Sharing the kinetic energy among the terms of the potential −0.25/r + 2 ln r + r² in four dimensions

In the continuum in four dimensions, H = −∇² + V(r) (ħ = 1, mass ½), with V(r) = −0.25/r + 2 ln r + r². Bound the lowest level E for ℓ = 0, ℓ = 2 and ℓ = 4 by splitting H into three one-term problems. Errors, in brackets, are relative to the kinetic energy.

Bounds are rounded outwards (lower ones down, upper ones up), and the scaled levels ε are rounded down. Errors come from the printed numbers.

Give each term a share x of T = −∇². The lowest level of a sum is at least the sum of the lowest levels, which by scaling are 0.0625ε/x for −0.25/r, 2[ε − ½ ln(2/x)] for 2 ln r and √x ε for r². Each ε is the level for coefficients of unit size. It depends on λ, where the centrifugal term is (λ² − ¼)/r². For −1/r, ε = −1/(1 + 2λ)². For r², ε = 2 + 2λ. Validated node counts bound ε from below in the other cases. The best shares make ⟨T⟩ equal in the pieces' own ground states. Next, λ²/r² can have its own shares y, so that a piece's kinetic part is proportional to x(−d²/dr² − 1/(4r²)) + yλ²/r², and its own λ is λ√(y/x). The best y make the pieces agree on ⟨1/r²⟩ too. Moments are uncertified, as is a piece's slack, which is its energy in the true state minus its lowest level. Errors are measured from the middle of the true level's interval.

For ℓ = 0, λ = 1, and the true level has 4.02830 < E < 4.02831, ⟨T⟩ ≈ 2.65 and ⟨1/r²⟩ ≈ 1.42. With ε = −1/9, 1.38618 and 4, equal shares give −0.021 + 0.981 + 2.309, or E ≥ 3.26 (29%), and ⟨T⟩ ≈ 0.0625, 3.00 and 3.46. Shares 0.0512, 0.378 and 0.5708 give −0.1356 + 1.1064 + 3.0221, or E ≥ 3.992 (1.4%), with ⟨T⟩ ≈ 2.65, 2.65 and 2.65, and ⟨1/r²⟩ ≈ 1.77, 1.53 and 1.32. With both kinds of share:
term | x | y | own λ | ε | level | ⟨1/r²⟩ | share of slack
−0.25/r | 0.024 | 0.0715 | 1.7260 | −0.0504522 | −0.1314 | 1.42 | 17%
2 ln r | 0.31 | 0.436 | 1.1859 | 1.48867 | 1.1130 | 1.43 | 52%
r² | 0.666 | 0.4925 | 0.85994 | 3.71987 | 3.0357 | 1.42 | 31%
This sums to E ≥ 4.017 (0.43%), so y removes 69% of the error. The radial function exp(−½(r/b)²) has ⟨H⟩ ≈ 2/b² − 0.221557/b + 0.422784 + 2 ln b + 2b². At b = 0.87 that is 2.6424 − 0.2547 + 0.1443 + 1.5138, so E ≤ 4.046 (0.67%). The radial function exp(−½(r/b)^1.7) has ⟨H⟩ ≈ 1.419432/b² − 0.191344/b + 0.739254 + 2 ln b + 2.84867b². At b = 0.731 that is 2.65632 − 0.26176 + 0.11257 + 1.52222, so E ≤ 4.0294 (0.041%).

For ℓ = 2, λ = 3, and the true level has 9.041642 < E < 9.041643, ⟨T⟩ ≈ 4.58 and ⟨1/r²⟩ ≈ 0.388. With ε = −1/49, 2.15784 and 8, equal shares give −0.004 + 2.524 + 4.619, or E ≥ 7.13 (42%), and ⟨T⟩ ≈ 0.0115, 3.00 and 6.93. Shares 0.0167, 0.219 and 0.7643 give −0.0764 + 2.1038 + 6.9939, or E ≥ 9.021 (0.45%), with ⟨T⟩ ≈ 4.57, 4.57 and 4.58, and ⟨1/r²⟩ ≈ 0.436, 0.410 and 0.381. With both kinds of share:
term | x | y | own λ | ε | level | ⟨1/r²⟩
−0.25/r | 0.0057 | 0.0196 | 5.5630 | −0.0068008 | −0.07457 | 0.388
2 ln r | 0.14 | 0.243 | 3.9524 | 2.38612 | 2.11298 | 0.387
r² | 0.8543 | 0.7374 | 2.7872 | 7.57439 | 7.00088 | 0.388
This sums to E ≥ 9.0392 (0.053%), so y removes 88% of the error. The radial function r² exp(−½(r/b)^1.9) has ⟨H⟩ ≈ 3.5030311/b² − 0.130161/b + 1.38333 + 2 ln b + 4.57015b². At b = 0.875 that is 4.575388 − 0.148755 + 1.116267 + 3.499021, so E ≤ 9.04193 (0.0063%).

For ℓ = 4, λ = 5, and the true level has 13.5487453 < E < 13.5487454, ⟨T⟩ ≈ 6.55 and ⟨1/r²⟩ ≈ 0.220. With ε = −1/121, 2.58871 and 12, equal shares give −0.002 + 3.386 + 6.928, or E ≥ 10.31 (49%), and ⟨T⟩ ≈ 0.00465, 3.00 and 10.4. Shares 0.00888, 0.153 and 0.83812 give −0.0582 + 2.6070 + 10.9859, or E ≥ 13.534 (0.23%), with ⟨T⟩ ≈ 6.55, 6.54 and 6.55, and ⟨1/r²⟩ ≈ 0.238, 0.229 and 0.218. With both kinds of share:
term | x | y | own λ | ε | level | ⟨1/r²⟩
−0.25/r | 0.0027 | 0.00987 | 9.5598 | −0.00247039 | −0.05718 | 0.220
2 ln r | 0.091 | 0.164 | 6.7123 | 2.85092 | 2.61180 | 0.221
r² | 0.9063 | 0.82613 | 4.7737 | 11.5474 | 10.99310 | 0.220
This sums to E ≥ 13.5477 (0.016%), so y removes 93% of the error. The radial function r⁴ exp(−½(r/b)^1.9) has ⟨H⟩ ≈ 5.1531583/b² − 0.1013623/b + 1.8545286 + 2 ln b + 6.98884186b². At b = 0.887 that is 6.5497729 − 0.1142754 + 1.6147080 + 5.4986041, so E ≤ 13.548810 (0.00099%).